Where are the electrons of Tb²⁴⁺?

Tb²⁴⁺ (niobium-like terbium) has 41 electrons and a fixed nucleus, with H = Σᵢ(−½∇ᵢ² − 65/rᵢ) + W (continuum, nonrelativistic, atomic units), where W sums 1/rᵢⱼ over 820 pairs. Let n count the electrons within R of the nucleus. Bound ⟨n⟩ in an exact ground state, of energy E, for R = 0.031, 0.11, 0.35 and 0.8 bohr.

Bounds are rounded outwards (lower ones down, upper ones up). The gap and percentages come from the printed numbers.

The Hartree–Fock determinant [Kr] 4d⁵ ⁶S gives E ≤ −10973. So for any number t, a lower bound L on H + tn gives, in the ground state, t⟨n⟩ ≥ L − E ≥ L + 10973. Smearing the 41 electrons to Gaussians of width s lowers their repulsion, and their difference from a screening charge (charges q shaped like exp(−r²/a²)) has a positive Coulomb energy. Dropping that square gives Onsager's inequality W ≥ Σᵢu(rᵢ) − D, with u(r) = maxₛ[Σq erf(r/√(a² + s²))/r − 1/(√(2π)s)] and D = ΣΣqq′/√(π(a² + a′²)). That leaves independent electrons, whose lowest levels we add up. At t = 0, (q, a) = (1.7, 0.023), (5.7, 0.064), (16.7, 0.17), (16.8, 0.45) gives D ≤ 3063.54 (the unrounded sum of self-energies near 50.1, 203, 654, 250 and cross terms near 161, 187, 71.5, 591, 238, 658). At a few radii, with one term for each Gaussian and the smeared electron's self-energy last, adding the terms as rounded:

r | best s | u(r) | screened charge 65 − ru
0.01 | 0.016 | 66 + 97 + 110 + 42 − 25 = 290 | 62.1
0.02 | 0.018 | 57 + 94 + 110 + 42 − 22 = 281 | 59.4
0.05 | 0.027 | 32.4 + 78.8 + 106.5 + 41.9 − 14.8 = 244.8 | 52.8
0.1 | 0.042 | 16.9 + 53.3 + 97.0 + 41.3 − 9.5 = 199.0 | 45.1
0.2 | 0.070 | 8.5 + 28.4 + 73.2 + 39.1 − 5.7 = 143.5 | 36.3
0.5 | 0.17 | 3.40 + 11.40 + 33.29 + 28.84 − 2.35 = 74.58 | 27.7
1 | 0.39 | 1.70 + 5.70 + 16.69 + 16.51 − 1.02 = 39.58 | 25.4

Lower bounds on the filled levels of −½∇² − 65/r + u are 1s² −1836.82, 2s² −321.47, 2p⁶ −308.85, 3s² −94.18, 3p⁶ −88.36, 3d¹⁰ −77.29, 4s² −38.47, 4p⁶ −36.02, 4d⁵ −31.55, so E ≥ −8111.91 − 3063.54 ≥ −11176. That gap, 203 or 1.8% of the upper bound's size, gets divided by t, so t can't be small, while a large t distorts the atom.

The term tn is a barrier of radius R for t > 0, which bounds the count from below, and a well for t < 0, which bounds it from above. The screening is refitted each time. The table has the best t tried from a round series, and, if that gives information, a smaller and a larger one.

R | t | L | count
0.031 | 500 | −10240 | ≥ 1.4
0.031 | 1000 | −9418 | ≥ 1.5
0.031 | 2000 | −8212 | ≥ 1.3
0.031 | −300 | −11794 | ≤ 2.8
0.031 | −700 | −12693 | ≤ 2.5
0.031 | −1500 | −14845 | ≤ 2.6
0.11 | 100 | −10238 | ≥ 7.3
0.11 | 200 | −9409 | ≥ 7.8
0.11 | 500 | −7850 | ≥ 6.2
0.11 | −70 | −11900 | ≤ 13.3
0.11 | −150 | −12808 | ≤ 12.3
0.11 | −300 | −14814 | ≤ 12.9
0.35 | 30 | −10355 | ≥ 20.6
0.35 | 70 | −9377 | ≥ 22.8
0.35 | 150 | −8229 | ≥ 18.2
0.35 | −20 | −11748 | ≤ 38.8
0.35 | −50 | −12700 | ≤ 34.6
0.35 | −100 | −14581 | ≤ 36.1
0.8 | 15 | −10588 | ≥ 25.6
0.8 | 30 | −10079 | ≥ 29.8
0.8 | 70 | −8931 | ≥ 29.1
0.8 | −700 | −39844 | ≤ 41.3 (no information)

For the barrier of height 200 and radius 0.11, (q, a) = (1.7, 0.024), (4.1, 0.068), (17.8, 0.19), (17.2, 0.48) gives D ≤ 2655.23 and, per electron, the lower bounds 1s² −1673.31, 2s² −232.64, 2p⁶ −197.42, 3s² −80.36, 3d¹⁰ −73.83, 3p⁶ −73.40, 4s² −35.03, 4p⁶ −32.61, 4d⁵ −30.35, so H + tn ≥ −6753.31 − 2655.23 ≥ −9409. Hence ⟨n⟩ ≥ (−9409 + 10973)/200 ≥ 7.8. Keeping the screening of t = 0 would give only 7.6.

For the well of depth 150 and radius 0.11, (q, a) = (1.6, 0.022), (7.1, 0.065), (15.5, 0.15), (16.7, 0.42) gives D ≤ 3432.09 and, per electron, the lower bounds 1s² −1959.94, 2p⁶ −413.99, 2s² −411.41, 3s² −99.58, 3p⁶ −92.96, 3d¹⁰ −91.57, 4s² −39.60, 4p⁶ −37.06, 4d⁵ −34.97, so H + tn ≥ −9375.67 − 3432.09 ≥ −12808. Hence ⟨n⟩ ≤ (−12808 + 10973)/(−150) ≤ 12.3. Keeping the screening of t = 0 would give only 12.5.

Taking the best rows, and that the count lies between 0 and 41:

R | subshells with ⟨r⟩ < R | determinant's count | certified count | enclosed charge 65 − ⟨n⟩
0.031 | 1s | 2.0 | 1.5 to 2.5 | 62.5 to 63.5
0.11 | 1s 2s 2p | 9.8 | 7.8 to 12.3 | 52.7 to 57.2
0.35 | 1s 2s 2p 3s 3p 3d | 27.8 | 22.8 to 34.6 | 30.4 to 42.2
0.8 | 1s 2s 2p 3s 3p 3d 4s 4p 4d | 40.0 | 29.8 to 41.0 | 24.0 to 35.2

The intervals span 50%, 46%, 42% and 28% of the determinant's counts. On average at most 11.2 electrons lie beyond 0.8 bohr.